Coupled CH₃ and BD₃ tops in methylamine borane

In methylamine borane (SMILES [BH3-][NH2+]C), top 1 is a CH₃ on N and top 2 a BD₃ on N. Let φᵢ be top i's angle from the potential's minimum, right-handed about the bond that points out to it. With pᵢ = −i∂/∂φᵢ, yᵢ = 1 − cos 3φᵢ and sᵢ = sin 3φᵢ, the model on the torus is, in cm⁻¹,

H = 6.07p₁² + 3.05p₂² − 1.63p₁p₂ + 453y₁ + 480y₂ + 66y₁y₂ − 80s₁s₂.

The potential was fitted to MP2/def2-TZVP energies of relaxed structures (rms error 10 cm⁻¹), and the kinetic terms come from the moments of inertia; the rounded numbers define H. Each pᵢ is conserved modulo 3. Let E(σ₁,σ₂) be the lowest level with pᵢ ≡ σᵢ, and bound E(0,0), E(1,0), E(0,1), E(1,1) and E(1,−1) well enough to order them. All claims are about this model, not about experiment.

Bounds, including derived ones and the separated tops' levels, are rounded outwards (lower ones down, upper ones up), unless marked ≈. The percentage comes from the printed numbers.

First separate the tops, using −1.63p₁p₂ ≥ −0.815(p₁² + p₂²), 66y₁y₂ ≥ 0 and −80s₁s₂ ≥ −40(s₁² + s₂²). Then H ≥ h₁ + h₂, with h₁ = 5.255p₁² + 453y₁ − 40s₁² and h₂ = 2.235p₂² + 480y₂ − 40s₂². Plane waves with a bounded tail give their two lowest levels from below: h₁ has 92.576 and 274.415 for σ = 0, and 92.576 and 274.412 for σ = ±1; h₂ has 62.85 and 187.24 for σ = 0, and 62.85 and 187.24 for σ = ±1. The sum of the two tops' lowest levels bounds a sector's lowest level. The smaller sum with one top excited, β, bounds its next level.

In every sector the separable bound is 155.426, and β = 279.816.

Against the upper bound E(0,0) ≤ 187.762404 found below, this is 32.3 too low (17% of E(0,0), in 400 ms), whereas the product state closest to the last Ritz vector below gives E(0,0) ≤ 187.801, 0.039 higher. Switching on one coupling at a time (uncertified), −1.63p₁p₂ moves the level by −0.81 and leaves a slack of 18; 66y₁y₂ moves the level by 0.68 and leaves a slack of 0.68; −80s₁s₂ moves the level by −0.53 and leaves a slack of 14.

In waves with pᵢ = σᵢ + 3kᵢ, the diagonal is the kinetic energy plus 999, and the elements for a step in (p₁, p₂) are −259.5 for ±(3, 0), −273 for ±(0, 3), 36.5 for ±(3, 3) and −3.5 for ±(3, −3). Keep |kᵢ| ≤ M. The Ritz vector's mean and variance, evaluated exactly, go into Temple's inequality with β. In the table it first beats the separable bound at M = 3, where it is 190.02 − 1714.1/(279.816 − 190.02) ≈ 170.9 for E(0,0). Differences between sectors are taken before the levels' bounds are rounded.

M | E(0,0) | E(1,0) − E(0,0) | E(0,1) − E(0,0) | E(1,1) − E(1,−1) | time
1 | no bound | no bound | no bound | no bound | 9 ms
2 | [48, 209] | [−170, 162] | [−166, 162] | [−178, 182] | 20 ms
3 | [170, 191] | [−21, 20] | [−21, 20] | [−24, 24] | 40 ms
4 | [186.2, 188.0] | [−1.9, 1.8] | [−2.2, 1.8] | [−2.4, 2.4] | 60 ms
5 | [187.675, 187.769] | [−0.10, 0.10] | [−0.14, 0.10] | [−0.15, 0.15] | 90 ms
6 | [187.7595, 187.7626] | [−0.0030, 0.0032] | [−0.0053, 0.0032] | [−0.006, 0.006] | 100 ms
7 | [187.762344, 187.762406] | [0.00008, 0.00021] | [−0.00013, 0.00007] | [−0.00013, 0.00013] | 200 ms
8 | [187.762402, 187.762404] | [0.0001415, 0.0001432] | [−1.8×10⁻⁶, 1.0×10⁻⁶] | [−1.9×10⁻⁶, 1.9×10⁻⁶] | 200 ms
9 | [187.762403, 187.762404] | [0.00014231, 0.00014234] | [4.8×10⁻⁸, 7.4×10⁻⁸] | [−1.9×10⁻⁸, 1.9×10⁻⁸] | 300 ms
10 | [187.762403, 187.762404] | [0.00014232, 0.00014233] | [6.633×10⁻⁸, 6.651×10⁻⁸] | [−1.3×10⁻¹⁰, 1.3×10⁻¹⁰] | 300 ms
11 | [187.762403, 187.762404] | [0.00014232, 0.00014233] | [6.6461×10⁻⁸, 6.6463×10⁻⁸] | [−1.3×10⁻¹², 0] | 400 ms
12 | [187.762403, 187.762404] | [0.00014232, 0.00014233] | [6.6462×10⁻⁸, 6.6463×10⁻⁸] | [−6.613×10⁻¹³, −6.570×10⁻¹³] | 600 ms
13 | [187.762403, 187.762404] | [0.00014232, 0.00014233] | [6.6462×10⁻⁸, 6.6463×10⁻⁸] | [−6.5916×10⁻¹³, −6.5914×10⁻¹³] | 800 ms

The sign of E(1,0) − E(0,0) is fixed at M = 7, the sign of E(0,1) − E(0,0) is fixed at M = 9 and the sign of E(1,1) − E(1,−1) is fixed at M = 12. The last row's bounds also put E(1,0) − E(0,1) in [0.00014225, 0.00014226] and E(1,1) − E(1,0) in [6.6461×10⁻⁸, 6.6462×10⁻⁸], so the order in methylamine borane is E(0,0) < E(0,1) < E(1,0) < E(1,1) < E(1,−1). The splitting E(1,0) − E(0,0) is 4.2666 to 4.2670 MHz. For independent tops the splittings would add; here the mean of E(1,±1) departs from that by an amount in [−5.35×10⁻¹³, −5.34×10⁻¹³]. Alone, and uncertified, −1.63p₁p₂ would make E(1,1) − E(1,−1) equal to −1.9×10⁻¹², and −80s₁s₂ to 6.0×10⁻¹⁵.

Gaps and ratios use the printed bounds unless stated. Intermediate decimals and uncertified values are each rounded from full precision. The conclusions use the row M = 13.